Bottom of the lowest band, from local energies, in a triclinic lattice with space group P1̄

A particle in the infinite continuum has H = −∇² + V, where

V = −0.1 C₁ − 0.1 C₂ − 0.1 C₃
C₁ = cos x
C₂ = cos z
C₃ = cos(x − y)

The coordinates are the phases bᵢ·r of the cell's reciprocal basis, so ∇² = ∂x² + 0.5∂x∂y + 0.25∂x∂z + 1.25∂y² + 0.75∂y∂z + 1.5∂z², with energies in units of ħ²b₁²/2m. Reciprocal vectors G = (h, j, l) have integer entries, and |G|² = h² + 0.5hj + 0.25hl + 1.25j² + 0.75jl + 1.5l². Bound the least energy E₀, which is measured from V's mean.

Bounds are rounded outwards (lower ones down, upper ones up). Percentages come from the printed numbers.

Term by term, V ≥ v = −(0.1×1 + 0.1×1 + 0.1×1) = −0.3. To improve on E₀ ≥ −0.3, write H = (∇ + ∇S)†·(∇ + ∇S) + ε, with S real and periodic. Here ε = V + ∇²S − |∇S|² is the local energy of exp(−S). The first term is nonnegative and annihilates exp(−S), so min ε ≤ E₀ ≤ max ε (Barta).

Build S from C₁, C₂ and C₃. Each symmetrized wave C below has −∇²C = tC, so its coefficient in ∇Cᵢ·∇Cⱼ is that in CᵢCⱼ times (tᵢ + tⱼ − t)/2.

wave | t | size at most
C₁ | 1 | 1
C₂ | 1.5 | 1
C₃ | 1.75 | 1
C₄ = cos y | 1.25 | 1
C₅ = cos(x − z) | 2.25 | 1
C₆ = cos(x + z) | 2.75 | 1
C₇ = cos(x − y + z) | 2.75 | 1
C₈ = cos(x − y − z) | 3.75 | 1
C₉ = cos 2x | 4 | 1
C₁₀ = cos(2x − y) | 4.25 | 1
C₁₁ = cos 2z | 6 | 1
C₁₂ = cos(2x − 2y) | 7 | 1

C₁² = 1/2 + (1/2) C₉, so |∇C₁|² = 1/2 − (1/2) C₉
C₁C₂ = (1/2) C₅ + (1/2) C₆, so ∇C₁·∇C₂ = (1/16) C₅ − (1/16) C₆
C₁C₃ = (1/2) C₄ + (1/2) C₁₀, so ∇C₁·∇C₃ = (3/8) C₄ − (3/8) C₁₀
C₂² = 1/2 + (1/2) C₁₁, so |∇C₂|² = 3/4 − (3/4) C₁₁
C₂C₃ = (1/2) C₇ + (1/2) C₈, so ∇C₂·∇C₃ = (1/8) C₇ − (1/8) C₈
C₃² = 1/2 + (1/2) C₁₂, so |∇C₃|² = 7/8 − (7/8) C₁₂

For S = s₁C₁ + s₂C₂ + s₃C₃, ε has mean −0.5 s₁² − 0.75 s₂² − 0.875 s₃², and its terms include C₁ times −0.1 − s₁, C₂ times −0.1 − 1.5 s₂ and C₃ times −0.1 − 1.75 s₃.

The coefficients −0.1, −1/15 and −2/35 would make ∇²S cancel V. Tuned for a term-by-term estimate, S = −0.1 C₁ − 0.067 C₂ − 0.057 C₃ gives
ε = −0.011209625 + 0.0005 C₂ − 0.00025 C₃ − 0.004275 C₄ − 0.0008375 C₅ + 0.0008375 C₆ − 0.00095475 C₇ + 0.00095475 C₈ + 0.005 C₉ + 0.004275 C₁₀ + 0.00336675 C₁₁ + 0.002842875 C₁₂.
The waves add up to at most 0.02410 in size, so E₀ ≥ −0.0354.

Tuned for the true minimum, S = −0.094 C₁ − 0.066 C₂ − 0.055 C₃ gives
ε = −0.010331875 − 0.006 C₁ − 0.001 C₂ − 0.00375 C₃ − 0.0038775 C₄ − 0.0007755 C₅ + 0.0007755 C₆ − 0.0009075 C₇ + 0.0009075 C₈ + 0.004418 C₉ + 0.0038775 C₁₀ + 0.003267 C₁₁ + 0.002646875 C₁₂.
At (π/2, 0, 3π/2), ε ≈ −0.0287, and subdivision proves −0.0299 ≤ ε ≤ 0.011 everywhere.

Since min ε is concave in S, it can be maximized numerically, and then proved by subdivision. The listed waves join S in order of their terms' sizes in the last ε above. The shortfall is measured from the upper end of −0.0111682 ≤ E₀ ≤ −0.0111681, which Ritz's method and a Schur complement give in 539 fully symmetric functions (the ground state is positive, so it has that symmetry).

waves in S | rounded coefficients of C₁, C₂, C₃ | E₀ ≥ | relative shortfall | time
C₁, C₂ and C₃ | −0.094, −0.065, −0.055 | −0.0299 | 168% | 0.2 s
+ C₄, C₉ | −0.099, −0.065, −0.056 | −0.0202 | 81% | 0.1 s
+ C₁₀, C₁₁, C₁₂ | −0.100, −0.067, −0.057 | −0.0133 | 19% | 0.2 s
+ C₅, C₆, C₇, C₈ | −0.100, −0.067, −0.057 | −0.01202 | 7.6% | 0.2 s
+ 12 more from the previous row's ε | −0.100, −0.067, −0.057 | −0.01132 | 1.4% | 0.5 s
+ 24 more from the previous row's ε | −0.100, −0.067, −0.057 | −0.011180 | 0.11% | 2.7 s

Add one wave to C₁, C₂ and C₃ and optimize again, for six of the nine others. C₄ with a rounded coefficient of −0.0051 gives E₀ ≥ −0.0238 (removing 33% of the shortfall), C₉ with 0.0018 gives −0.0238 (33%), C₁₀ with 0.0015 gives −0.0238 (33%), C₁₁ with 0.00058 gives −0.0267 (17%) and C₁₂ with 0.00078 gives −0.0251 (26%). C₇ removes little or nothing.

Second-order perturbation theory gives −0.1²×(1/2)/1 − 0.1²×(1/2)/1.5 − 0.1²×(1/2)/1.75 ≈ −0.01119, which is provably too low, by about 0.20% of |E₀|.